Freezing one spin at a time: a lower bound for a pentagonal pyramid in the attractive Hubbard model

The six sites have one orbital each, and the 10 bonds are 1–2–3–4–5–6, 1–5, 1–6, 2–6, 3–6 and 4–6. The Hamiltonian is H = −Σ tᵢⱼhᵢⱼ + U Σ nᵢ↑nᵢ↓, where hᵢⱼ = Σσ (c†ᵢσ cⱼσ + h.c.) hops along a bond. The hopping tᵢⱼ is 0.3 on 1–6, 2–6, 3–6, 4–6 and 5–6, and 1 on the other bonds, with U = −2.

We bound E₀, the lowest energy of this finite lattice model with six electrons, from below using only 6×6 matrices.

Bounds are rounded outwards (lower ones down, upper ones up), unless marked “about”. Gaps and percentages come from the printed numbers.

The one-electron levels are −2.204, −0.618 (twice), 0.204 and 1.618 (twice), so six free electrons close a shell below a gap of 0.822. Minimizing the one-body part and the interaction separately gives about −12.88. From above, the best determinant found gives −10.3458 and a Lanczos vector of spin 0 over 400 determinants gives E₀ ≤ −10.6575, a correlation energy of 0.3117.

Every multiplet has a state with three electrons of each spin. Write H = H↑ + H↓, where H↑ has the up spins' one-body terms and half of the interaction. The down electrons don't move in H↑ (a Falicov–Kimball model), so its minimum is found by freezing them on three sites, lowering those by 1, and filling the lowest three levels. H↓ has the same minimum. There are 20 patterns, in 4 symmetry classes, and all were bounded in interval arithmetic in <0.01 s. A bond is cut if just one of its ends holds a frozen electron.

frozen on | equivalent patterns | bonds cut | moving electrons there | energy ≥
{1, 2, 4} | 5 | 7 | 2.12 | −5.3725
{1, 2, 3} | 5 | 5 | 1.99 | −5.3160
{1, 3, 6} | 5 | 7 | 2.21 | −4.9506
{1, 2, 6} | 5 | 5 | 1.79 | −4.9050

With {1, 2, 4} frozen, the filled levels are −2.830, −1.543 and −1, and the next is 0.152. No pattern cuts more than its seven bonds. Before rounding, the filled levels add up to the table's first energy, so E₀ ≥ 2×(−5.3725) = −10.7450. That closes 96% of the distance from −12.88 to the upper bound and leaves 28% of the correlation energy.

Nothing yet makes the frozen and the moving electrons share one density, as the two spins do at Sᶻ = 0 in any multiplet. Adding Σ wᵢ(nᵢ↑ − nᵢ↓) to H↑ and subtracting it from H↓ leaves H unchanged, and keeps the halves mirror images. A moving electron now pays wᵢ and a frozen one −wᵢ. The table gives mean densities per spin and site for the pattern above, each rounded on its own, and tuned values of w, with w₁ = 0.

equivalent sites | frozen | moving | trial state | w
1, 2, 3, 4, 5 | 3/5 | 0.59 | 0.59 | 0
6 | 0 | 0.05 | 0.04 | 0.55

lowest patterns now | bonds cut | filled levels' sum ≥ | Σw over the pattern | energy ≥
{1, 2, 4} | 7 | −5.3475 | 0 | −5.3475
{1, 3, 6} | 7 | −4.7944 | 0.55 | −5.3444
{1, 2, 6} | 5 | −4.7920 | 0.55 | −5.3420
{1, 2, 3} | 5 | −5.2862 | 0 | −5.2862

So E₀ ≥ 2×(−5.3475) = −10.6950, and the gap shrinks by 57%, to 12% of the correlation energy. For other U and electron numbers N the same steps give:

U | N | a lowest pattern at w = 0 | bonds cut | E₀ ≥ | with tuned w | E₀ ≤ (determinant)
−4 | 6 | {1, 2, 4} | 7 | −15.350 | −15.289 | −14.190
0.5 | 6 | {1, 3, 6} | 7 | −6.277 | −6.056 | −6.031
2 | 6 | {1, 3, 6} | 7 | −4.745 | −4.312 | −3.685
4 | 6 | {1, 3, 6} | 7 | −3.350 | −3.128 | −2.073
8 | 6 | {1, 3, 6} | 7 | −1.981 | −1.918 | −1.059
16 | 6 | {1, 3, 6} | 7 | −1.051 | −1.036 | −0.532
−2 | 2 | {1} | 3 | −4.947 | −4.934 | −4.760
−2 | 4 | {1, 3} | 6 | −8.122 | −8.078 | −7.486
−2 | 8 | {1, 2, 4, 6} | 6 | −12.436 | −12.434 | −12.072
−2 | 10 | {1, 2, 3, 4, 6} | 3 | −12.233 | −12.233 | −11.894